Weighted Anderson clusters for the spin-½ Heisenberg ladder with unequal diagonals

Each cell n ∈ ℤ has spins aₙ and bₙ of length ½ (ħ = 1), and

H = Σₙ [aₙ·aₙ₊₁ + bₙ·bₙ₊₁ + 0.75 aₙ·bₙ + 1.5 aₙ·bₙ₊₁ + 2 bₙ·aₙ₊₁].

Bound the ground-state energy per cell, e, by sharing each coupling among its copies in a finite cluster, equally and then optimally.

Gaps come from the printed, rounded bounds.

If the translates of K add up to H, then e is at least K's lowest level. All bounds are verified and rounded outwards. On the consecutive sites a₁, b₁, a₂, b₂ (written a₁…b₂), equal shares give

K = a₁·a₂ + b₁·b₂ + (3/8) (a₁·b₁ + a₂·b₂) + (3/2) a₁·b₂ + 2 b₁·a₂.

For total spin 0, with a₁ + b₁ of length 0 or 1, the matrix is [[−9/16, 3√3/8], [3√3/8, −41/16]]. The sectors of K begin at −(25 + 2√91)/16 ≈ −2.755 for total spin 0 (2 multiplets), −1.275 for 1 (3) and 1.5625 for 2 (1). So e ≥ −2.755.

On a₁…a₃, equal shares give

K = (1/2) (a₁·a₂ + a₂·a₃) + b₁·b₂ + (3/8) (a₁·b₁ + a₂·b₂) + (3/2) a₁·b₂ + b₁·a₂ + b₂·a₃.

The sectors of K begin at −2.2063 for total spin ½ (5 multiplets), −1.041 for 3/2 (4) and 1.5625 for 5/2 (1). So e ≥ −2.207.

The lowest multiplet has ⟨a₁·a₂⟩ = −0.24 and ⟨a₂·a₃⟩ = −0.30; ⟨b₁·a₂⟩ = −0.62 and ⟨b₂·a₃⟩ = −0.35. To first order, moving part of a positive coupling to a copy with a higher mean raises the level. Optimizing and rounding gives

K = 0.5 a₁·a₂ + 0.5 a₂·a₃ + b₁·b₂ + 0.75 a₂·b₂ + 1.5 a₁·b₂ + 0.5 b₁·a₂ + 1.5 b₂·a₃.

The sectors of K begin at −2.1332 for total spin ½, −1.482 for 3/2 and 1.5625 for 5/2. So e ≥ −2.134.

Matrix-product states of bond dimension χ give e ≤ −1.601 (χ = 2), −1.766 (χ = 4), −1.810 (χ = 8) and −1.817 (χ = 16 to 48). For 14 of the 21 clusters tried, picked by their results, the table has the lower bound with equal shares, that level's total spin, and the bound with optimized shares. A gap is the distance to −1.817 as a fraction of |e| ≈ 1.817.

cluster | spins | states | equal shares | total spin | gap | optimized | gap | time
a₁…b₂ | 4 | 16 | −2.755 | 0 | 52% | −2.755 | 52% | 0.01 s
a₁…a₃ | 5 | 32 | −2.207 | ½ | 21% | −2.134 | 17% | 0.02 s
a₁…b₃ | 6 | 64 | −1.967 | 1 | 8.3% | −1.957 | 7.7% | 0.02 s
a₁…a₄ | 7 | 128 | −2.004 | ½ | 10% | −1.955 | 7.6% | 0.03 s
a₁…b₄ | 8 | 256 | −2.048 | 0 | 13% | −1.955 | 7.6% | 0.1 s
a₁…a₅ | 9 | 512 | −1.960 | ½ | 7.9% | −1.902 | 4.7% | 0.2 s
a₁…b₅ | 10 | 1024 | −1.906 | 1 | 4.9% | −1.865 | 2.6% | 0.6 s
a₁…a₆ | 11 | 2048 | −1.926 | ½ | 6.0% | −1.865 | 2.6% | 1 s
b₁…b₆ | 11 | 2048 | −1.926 | ½ | 6.0% | −1.865 | 2.6% | 1 s
a₁…b₆ | 12 | 4096 | −1.931 | 0 | 6.3% | −1.864 | 2.6% | 6 s
b₁…a₇ | 12 | 4096 | −1.955 | 0 | 7.6% | −1.865 | 2.6% | 8 s
a₁…a₇ | 13 | 8192 | −1.908 | ½ | 5.0% | −1.851 | 1.9% | 5 s
b₁…b₇ | 13 | 8192 | −1.908 | ½ | 5.0% | −1.851 | 1.9% | 6 s
a₁…b₇ | 14 | 16384 | −1.878 | 1 | 3.4% | −1.839 (unconverged) | 1.2% | 11 s

So −1.839 ≤ e ≤ −1.817. The lower bound comes from the row a₁…b₇, by a separate certificate that is not printed. Optimized, a₁…b₅ already beats the −1.878 of 14 spins with equal shares. On b₁…b₆ optimizing gains 0.061. With the rest kept equal, reweighting aₙ·aₙ₊₁ and bₙ·bₙ₊₁ alone recovers 10% of the unrounded gain; aₙ·bₙ alone, 3%; aₙ·bₙ₊₁ alone, 16%; bₙ·aₙ₊₁ alone, 40% (separate gains need not add up).

On b₁…b₇, the rounded shares below, listed from left to right, prove e ≥ −1.852. This cluster's −1.851 in the table above uses the shares before rounding. At the optimum, some state of the lowest level gives all copies of a term one mean. The means are uncertified.

term | copies' means at equal shares | new shares | common mean at the optimum | trial state
aₙ·aₙ₊₁ | −0.23, −0.26, −0.27, −0.25, −0.26 | 0.09, 0.22, 0.33, 0.26, 0.1 | −0.261 | −0.254
bₙ·bₙ₊₁ | −0.31, −0.30, −0.27, −0.27, −0.24, −0.24 | 0.01, 0.12, 0.29, 0.32, 0.19, 0.07 | −0.261 | −0.254
aₙ·bₙ | 0.21, 0.22, 0.22, 0.22, 0.20, 0.20 | 0.07, 0.05, 0.23, 0.23, 0.04, 0.13 | 0.214 | 0.211
aₙ·bₙ₊₁ | −0.33, −0.33, −0.38, −0.31, −0.48 | 0.26, 0.31, 0.46, 0.29, 0.18 | −0.320 | −0.283
bₙ·aₙ₊₁ | −0.59, −0.53, −0.44, −0.47, −0.39, −0.57 | 0.08, 0.15, 0.59, 0.56, 0.51, 0.11 | −0.505 | −0.522

Periodic rings have the uncertified energies per cell −1.8632 for 6 cells (below [−1.839, −1.817]), −1.7784 for 7 (above) and −1.8372 for 8 (inside).

With coupling J on bₙ·aₙ₊₁, the cluster a₁…a₃ has these rounded best shares. The upper bounds use χ ≤ 16.

J | equal-share bound | shares of aₙ·aₙ₊₁ | aₙ·bₙ | bₙ·aₙ₊₁ | e ≥ | e ≤
0.5 | −1.660 | 0.75, 0.25 | 0.25, 0.5 | 0, 0.5 | −1.597 | −1.326
1 | −1.796 | 0.75, 0.25 | −0.7, 1.45 | 0.15, 0.85 | −1.732 | −1.426
3 | −2.743 | 0.5, 0.5 | 1, −0.25 | 0.6, 2.4 | −2.646 | −2.425
4 | −3.362 | 0.52, 0.48 | 0.88, −0.13 | 0.56, 3.44 | −3.277 | −3.118